The hyperfine ground state of an organic triplet with 13 nuclei

A spin 1, S₁, has H = Σ A S₁·I (model values, MHz) with 2 × ¹⁴N (I = 1, A = 60), 2 × ¹⁴N (I = 1, A = 2), 4 × ¹H (I = 1/2, A = −1), 1 × ¹H (I = 1/2, A = −12) and 4 × ¹H (I = 1/2, A = −20). Bound the lowest energy E₀.

Bounds are rounded outwards (lower ones down, upper ones up), term by term in the sums for δ. Errors come from the printed bounds.

E₀ is at least the sum of the minima of H's parts, and for spins a ≤ b a dot product lies between −a(b+1) and ab. Nucleus by nucleus, E₀ ≥ −2×60×1×(1 + 1) − 2×2×1×(1 + 1) − 4×1×1×(1/2) − 12×1×(1/2) − 4×20×1×(1/2) = −296.

Call the groups' total spins S₂ to S₆. A star of bonds has no sign problem, so by Perron–Frobenius the ground state has each at its largest size, K = 2×1 = 2 for S₂, 2×1 = 2 for S₃, 4×1/2 = 2 for S₄, 1/2 for S₅ and 4×1/2 = 2 for S₆. Lieb–Mattis gives its total spin, S = |2 + 2 − 2 − 1/2 − 2 − 1| = 3/2. The collinear state gives E₀ ≤ −1×(60×2 + 2×2 + 1×2 + 12×1/2 + 20×2) = −172, and group by group E₀ ≥ −60×1×(2 + 1) − 2×1×(2 + 1) − 1×1×2 − 12×1×(1/2) − 20×1×2 = −234.

Slice the couplings into nested layers, each with one coupling to a sum of spins S(…):
  58 S₁·S₂ ≥ −58×1×(2 + 1) = −174
  2 S₁·S(2,3) ≥ −2×1×(4 + 1) = −10
  −S₁·S₄ ≥ −1×1×2 = −2
  −12 S₁·S₅ ≥ −12×1×(1/2) = −6
  −20 S₁·S₆ ≥ −20×1×2 = −40
So E₀ ≥ −232.

The negative couplings give at least −48, and the positive ones can be treated better. Split S₁ into 2 spins 1/2, and minimize each alone. For spin 1/2 and A > 0 the ground state has every group up and the central spin down, mixed with single flip-flops. Its energy is −ΣAK/2 − δ, where the secular equation reads δ = Σ A²K/(2ΣAK + 2δ − A). Here 2ΣAK = 248 and A²K = 60²×2 = 7200, 2²×2 = 8. The right side falls with δ, so upper and lower bounds alternate, starting from half the largest A:
  δ ≤ 30 gives δ ≥ 7200/248 + 8/306 ≥ 29.03 + 0.02 = 29.05
  δ ≥ 29.05 gives δ ≤ 7200/246.1 + 8/304.1 ≤ 29.26 + 0.03 = 29.29
So E₀ ≥ −48 − 2×(248/4 + 29.29) = −230.58.

From above, couple spins of sizes a and b to c (a ⊗ b → c), step by step. In a coupled state Sᵢ acts as gᵢS(X) (projection theorem), with g = 1 at first. Joining X to Y adds the energy G times the product S(X)·S(Y), where G = Σ A gᵢgⱼ over the bonds between them:
  Align S(5,6) to 5/2: g = 1/5 for spin 1/2 and 4/5 for spin 2.
  S₁ with S₂, 1 ⊗ 2 → 1: product (2 − 2 − 6)/2 = −3, G = 60, energy −180; g scales by (2 − 3)/2 = −1/2 and 3/2.
  S(1,2) with S(5,6), 1 ⊗ 5/2 → 3/2: product (3.75 − 2 − 8.75)/2 = −3.5, G = −12×(−1/2)×(1/5) − 20×(−1/2)×(4/5) = 9.2, energy −32.2; g scales by (2 − 3.5)/3.75 = −2/5 and 7/5.
  S(1,2,5,6) with S₄, 3/2 ⊗ 2 → 7/2: product (15.75 − 3.75 − 6)/2 = 3, G = −1×(1/5) = −0.2, energy −0.6; g scales by (3.75 + 3)/15.75 = 3/7 and 4/7.
  S(1,2,4,5,6) with S₃, 7/2 ⊗ 2 → 3/2: product (3.75 − 15.75 − 6)/2 = −9, G = 2×(3/35) = 6/35, energy −54/35.
So E₀ ≤ −180 − 32.2 − 0.6 − 54/35 = −7502/35, with S = 3/2.

Diagonalizing 433 states certifies −220.94 ≤ E₀ ≤ −220.93 MHz. Measured from the upper end, and relative to the 48.93 that it gains below the collinear state, the errors are 153% for nuclei, 27% for groups, 23% for layers, 20% for δ and 13% for the coupled state. At total Sᶻ = 3/2, ⟨Sᶻ⟩ ≈ 0.344 for S₁, −0.758 for S₂, −1.105 for S₃, 1.702 for S₄, 0.282 for S₅ and 1.034 for S₆, which add up to it apart from rounding.